Zero-point isotope shift between ¹³⁹La¹H and ¹³⁹La³H

The ¹Σ⁺ state of ¹³⁹La¹H, not rotating, is modelled in cm⁻¹ on the whole line by

H = −16.84 d²/dx² + V, V = 30890y² − 1400y³ + 1400y⁴ − 600y⁵, y = 1 − e⁻ˣ < 1.

Here x = 1(r − 2.052) for a bond length r in Å, and the reduced mass 1.001 u gives the kinetic coefficient K = 16.84. V was fitted to CCSD(T)/def2-TZVPP energies from 1.60 to 2.99 Å (rms error 6 cm⁻¹ about its unrounded minimum) and made to keep a single well outside that range; the rounded numbers define H.

For ¹³⁹La³H (reduced mass 2.952 u) V is the same and K = 5.711. With E(K) the lowest eigenvalue, bound Δ = E(16.84) − E(5.711), and the rms spread of r in ¹³⁹La¹H. All claims are about this model, not about experiment.

Bounds, including derived ones and any figure marked "at least", are rounded outwards (lower ones down, upper ones up). Percentages of Δ come from the printed bounds, and ⟨V⟩ is the printed upper bound less the kinetic energy.

Sturm's theorem gives V ≥ 30290y², a Morse curve, so at each K used below

E(K) ≥ √(30290K) − K/4.

This is 709.99 for ¹³⁹La¹H and 414.48 for ¹³⁹La³H. The state exp(−px − be⁻ˣ) has kinetic energy Kp/2. For ¹³⁹La¹H, p = 42.36 and b = 42.9 give 356.6712 and ⟨V⟩ ≈ 360.7196, so E ≤ 717.3908, with energy variance 26.28. For ¹³⁹La³H, p = 73.07 and b = 73.6 give 208.6514 and ⟨V⟩ ≈ 210.0587, so E ≤ 418.7101, with energy variance 4.695. From V ≥ 30200y², the next levels are at least 2101 and 1233. Temple's inequality subtracts 26.28/1383.6 and 4.695/814.29, leaving the lower bounds 717.3717 and 418.7042.

Subtracting gives 291 ≤ Δ ≤ 303 with the Morse bound. But H is linear in K, so E(K) is concave, and the slope Δ/11.129 lies between those of chords reaching a distance h further out on either side, to fictitious masses. Errors in E are then multiplied by 11.129/h, while curvature costs more as h grows. With h = 3, the Morse formula gives E(19.84) ≥ 770.25 and E(2.711) ≥ 285.88, so

(770.25 − 717.3908)/3 ≤ Δ/11.129 ≤ (418.7101 − 285.88)/3, or 196 ≤ Δ ≤ 493.

The table repeats this with three grades of bound on E, each also calculated at the fictitious masses. The last multiplies the trial state by a sextic in y (5 ms per mass), which gives [717.385138, 717.385139] and [418.708245, 418.708246] for the two real ones.

Δ from | Morse | Temple | Temple, 7 functions
subtraction | [291, 303] | [298.661, 298.687] | [298.676892, 298.676894]
h = 3 | [196, 493] | [225, 483] | [226, 483]
h = 0.9 | [138, 473] | [232, 425] | [232, 425]
h = 0.2 | [−180, 642] | [234, 411] | [235, 411]
h = 0.06 | [−1141, 1188] | [231, 409] | [235, 408]
h = 0.01 | [−8003, 5109] | [214, 414] | [235, 407]

With the Morse bound, subtraction (4.0% of Δ) beats the best chords (99%, at h = 3). With Temple's, subtraction (0.0087% of Δ) beats the best chords (59%, at h = 0.2). With 7 functions, subtraction (6.7×10⁻⁷% of Δ) beats the best chords (58%, at h = 0.01). The table's best ends give 298.676892 ≤ Δ ≤ 298.676894 cm⁻¹. The harmonic rule √30890·(√16.84 − √5.711) = 301.225 is too high by at least 2.5; less the Morse term 11.129/4 it is 298.443, too low by at least 0.23.

The slope dE/dK is ⟨−d²/dx²⟩. Chords to K = 16.84 ± 0.02, with 11 functions, put it between 21.1791 and 21.1919, so Heisenberg's inequality gives Var x ≥ 1/(4·21.1919). In the other direction, the sum rule Σₙ(Eₙ − E₀)|x₀ₙ|² = 16.84 gives Var x ≤ 16.84/(E₁ − E₀). From V ≥ 30200y², E₂ ≥ 3460, and Lehmann's method with 10 functions proves E₁ − E₀ ≥ 1408.61. Dividing by the scale 1 Å⁻¹, the rms spread of r in ¹³⁹La¹H lies in [10.861, 10.934] pm. A grid solution has 10.898 pm, with 1.3% of the sum rule beyond n = 1 (both uncertified). The harmonic value 10.8048 pm is too low by at least 0.056 pm.

Gaps and ratios use the printed bounds unless stated. Intermediate decimals and uncertified values are each rounded from full precision.